A contact force in a linear-plus-quadratic potential

(a) A particle on the line has H = −d²/dx² + 2δ(x) + V with V = 9x² − |x|/2 (ħ²/2m = 1). Enclose its lowest energy E₀.
(b) As in (a), with V = 9x² − 2|x|.
(c) As in (a), with V = 9x² − 4|x|.

Bounds are rounded outwards (lower ones down, upper ones up). Gaps and percentages come from the rounded numbers as printed.

(a) The ground state is even, so work on x > 0. The energy is ∫(ψ′² + Vψ²) + ψ(0)². Completing the square with any W gives ∫((ψ′ + Wψ)² + Uψ²), with U = V + W′ − W², plus a boundary term. The boundary term is (W(0) + 1)ψ(0)², so W(0) = −1 gives E₀ ≥ inf U.

With W = ax − 1, inf U is largest near a = 3.00. For W = 3x − 1, U = 9x² − x/2 + 3 − (9x² − 6x + 1), and
  U − 2 = 11x/2 ≥ 0
so E₀ ≥ 2.

With W = ax/(x + 2) − 1, inf U is largest near a = 10.2. For W = 61x/(6(x + 2)) − 1, U = 9x² − x/2 + 61/(3(x + 2)²) − (55x − 12)²/(36(x + 2)²), and
  (x + 2)²(U − 65/16) = 9x⁴ + 71x³/2 − 7789x²/144 + 221x/12 + 1/12 = x(x − 5/8)²(9x + 187/4) + 479x²/576 + 119x/768 + 1/12 ≥ 0
so E₀ ≥ 65/16 > 4.062.

Upper bound. In this form of the energy a trial state needs no condition at 0. Take ψ = (1 + 5x)φ with φ = e^(−3x), so that ψ′/φ = 2 − 15x. Averaging over the normalized φ², ⟨xⁿ⁺¹⟩/⟨xⁿ⟩ = (n + 1)/6, so ⟨x⟩ = 1/6, ⟨x²⟩ = 1/18, ⟨x³⟩ = 1/36 and ⟨x⁴⟩ = 1/54. Then
  norm = ⟨25x² + 10x + 1⟩ = 25/18 + 5/3 + 1 = 73/18
  kinetic = ⟨225x² − 60x + 4⟩ = 25/2 − 10 + 4 = 13/2
  potential = ⟨225x⁴ + 155x³/2 + 4x² − x/2⟩ = 25/6 + 155/72 + 2/9 − 1/12 = 155/24
Also ψ(0)²/∫φ² = 6, so E₀ ≤ (13/2 + 155/24 + 6)/(73/18) = 1365/292 < 4.675.

Take ψ = (1 + 5x + 14x²)φ with φ = e^(−4x), so that ψ′/φ = −56x² + 8x + 1. Averaging over the normalized φ², ⟨xⁿ⁺¹⟩/⟨xⁿ⟩ = (n + 1)/8, so ⟨x⟩ = 1/8, ⟨x²⟩ = 1/32, ⟨x³⟩ = 3/256, ⟨x⁴⟩ = 3/512, ⟨x⁵⟩ = 15/4096 and ⟨x⁶⟩ = 45/16384. Then
  norm = ⟨196x⁴ + 140x³ + 53x² + 10x + 1⟩ = 147/128 + 105/64 + 53/32 + 5/4 + 1 = 857/128
  kinetic = ⟨3136x⁴ − 896x³ − 48x² + 16x + 1⟩ = 147/8 − 21/2 − 3/2 + 2 + 1 = 75/8
  potential = ⟨1764x⁶ + 1162x⁵ + 407x⁴ + 127x³/2 + 4x² − x/2⟩ = 19845/4096 + 8715/2048 + 1221/512 + 381/512 + 1/8 − 1/16 = 50347/4096
Also ψ(0)²/∫φ² = 8, so E₀ ≤ (75/8 + 50347/4096 + 8)/(857/128) < 4.431.

So 4.062 ≤ E₀ ≤ 4.431, a gap of 8.4% of the zero-point energy (4.39). Numerically (uncertified) E₀ ≈ 4.3787. On the same scale the lower bounds 2.000 and 4.062 miss it by 54% and 7.2%, and the upper bounds 4.675 and 4.431 by 6.7% and 1.2%.

(b) The boundary term is (W(0) + 1)ψ(0)², so W(0) = −1 gives E₀ ≥ inf U.

With W = ax − 1, inf U is largest near a = 3.00. For W = 3x − 1, U = 9x² − 2x + 3 − (9x² − 6x + 1), and
  U − 2 = 4x ≥ 0
so E₀ ≥ 2.

With W = ax/(x + 2) − 1, inf U is largest near a = 9.04. For W = 9x/(x + 2) − 1, U = 9x² − 2x + 18/(x + 2)² − 4(4x − 1)²/(x + 2)², and
  (x + 2)²(U − 277/80) = 9x⁴ + 34x³ − 3157x²/80 + 203x/20 + 3/20 = (x − 1/2)²(9x² + 43x + 3/5) + 11x²/16 ≥ 0
so E₀ ≥ 277/80 > 3.46.

Upper bound. Take ψ = (1 + 4x)φ with φ = e^(−5x/2), so that ψ′/φ = 3/2 − 10x. Averaging over the normalized φ², ⟨xⁿ⁺¹⟩/⟨xⁿ⟩ = (n + 1)/5, so ⟨x⟩ = 1/5, ⟨x²⟩ = 2/25, ⟨x³⟩ = 6/125 and ⟨x⁴⟩ = 24/625. Then
  norm = ⟨16x² + 8x + 1⟩ = 32/25 + 8/5 + 1 = 97/25
  kinetic = ⟨100x² − 30x + 9/4⟩ = 8 − 6 + 9/4 = 17/4
  potential = ⟨144x⁴ + 40x³ − 7x² − 2x⟩ = 3456/625 + 48/25 − 14/25 − 2/5 = 4056/625
Also ψ(0)²/∫φ² = 5, so E₀ ≤ (17/4 + 4056/625 + 5)/(97/25) = 39349/9700 < 4.06.

Take ψ = (1 + 4x + 16x²)φ with φ = e^(−4x), so that ψ′/φ = 16x − 64x². Averaging over the normalized φ², ⟨xⁿ⁺¹⟩/⟨xⁿ⟩ = (n + 1)/8, so ⟨x⟩ = 1/8, ⟨x²⟩ = 1/32, ⟨x³⟩ = 3/256, ⟨x⁴⟩ = 3/512, ⟨x⁵⟩ = 15/4096 and ⟨x⁶⟩ = 45/16384. Then
  norm = ⟨256x⁴ + 128x³ + 48x² + 8x + 1⟩ = 3/2 + 3/2 + 3/2 + 1 + 1 = 13/2
  kinetic = ⟨4096x⁴ − 2048x³ + 256x²⟩ = 24 − 24 + 8 = 8
  potential = ⟨2304x⁶ + 640x⁵ + 176x⁴ − 24x³ − 7x² − 2x⟩ = 405/64 + 75/32 + 33/32 − 9/32 − 7/32 − 1/4 = 573/64
Also ψ(0)²/∫φ² = 8, so E₀ ≤ (8 + 573/64 + 8)/(13/2) = 1597/416 < 3.84.

So 3.46 ≤ E₀ ≤ 3.84, a gap of 9.8% of the zero-point energy (3.89). Numerically (uncertified) E₀ ≈ 3.776. On the same scale the lower bounds 2.00 and 3.46 miss it by 46% and 8.1%, and the upper bounds 4.06 and 3.84 by 7.3% and 1.6%.

(c) The boundary term is (W(0) + 1)ψ(0)², so W(0) = −1 gives E₀ ≥ inf U.

With W = ax − 1, inf U is largest near a = 3.00. For W = 3x − 1, U = 9x² − 4x + 3 − (9x² − 6x + 1), and
  U − 2 = 2x ≥ 0
so E₀ ≥ 2.

With W = ax/(x + 2) − 1, inf U is largest near a = 8.16. For W = 8x/(x + 2) − 1, U = 9x² − 4x + 16/(x + 2)² − (7x − 2)²/(x + 2)², and
  (x + 2)²(U − 97/40) = 9x⁴ + 32x³ − 1257x²/40 + 23x/10 + 23/10 = (x − 1/2)²(9x² + 41x + 67/10) + (5/8)(x − 1)² ≥ 0
so E₀ ≥ 97/40 > 2.42.

With W = ax/(x + 5) − 1, inf U is largest near a = 18.9. For W = 94x/(5(x + 5)) − 1, U = 9x² − 4x + 94/(x + 5)² − (89x − 25)²/(25(x + 5)²), and
  (x + 5)²(U − 69/25) = 9x⁴ + 86x³ − 673x²/5 + 252x/5 = 9x²(x − 2/3)² + 98x(x − 99/140)² + 279x/200 ≥ 0
so E₀ ≥ 69/25 = 2.76.

Upper bound. Take ψ = (1 + 9x/2)φ with φ = e^(−5x/2), so that ψ′/φ = 2 − 45x/4. Averaging over the normalized φ², ⟨xⁿ⁺¹⟩/⟨xⁿ⟩ = (n + 1)/5, so ⟨x⟩ = 1/5, ⟨x²⟩ = 2/25 and ⟨x⁴⟩ = 24/625. Then
  norm = ⟨81x²/4 + 9x + 1⟩ = 81/50 + 9/5 + 1 = 221/50
  kinetic = ⟨2025x²/16 − 45x + 4⟩ = 81/8 − 9 + 4 = 41/8
  potential = ⟨729x⁴/4 − 27x² − 4x⟩ = 4374/625 − 54/25 − 4/5 = 2524/625
Also ψ(0)²/∫φ² = 5, so E₀ ≤ (41/8 + 2524/625 + 5)/(221/50) = 70817/22100 < 3.21.

So 2.76 ≤ E₀ ≤ 3.21, a gap of 13% of the zero-point energy (3.37). Numerically (uncertified) E₀ ≈ 2.922. On the same scale the lower bounds 2.00, 2.42 and 2.76 miss it by 27%, 15% and 4.8%, and the upper by 8.5%.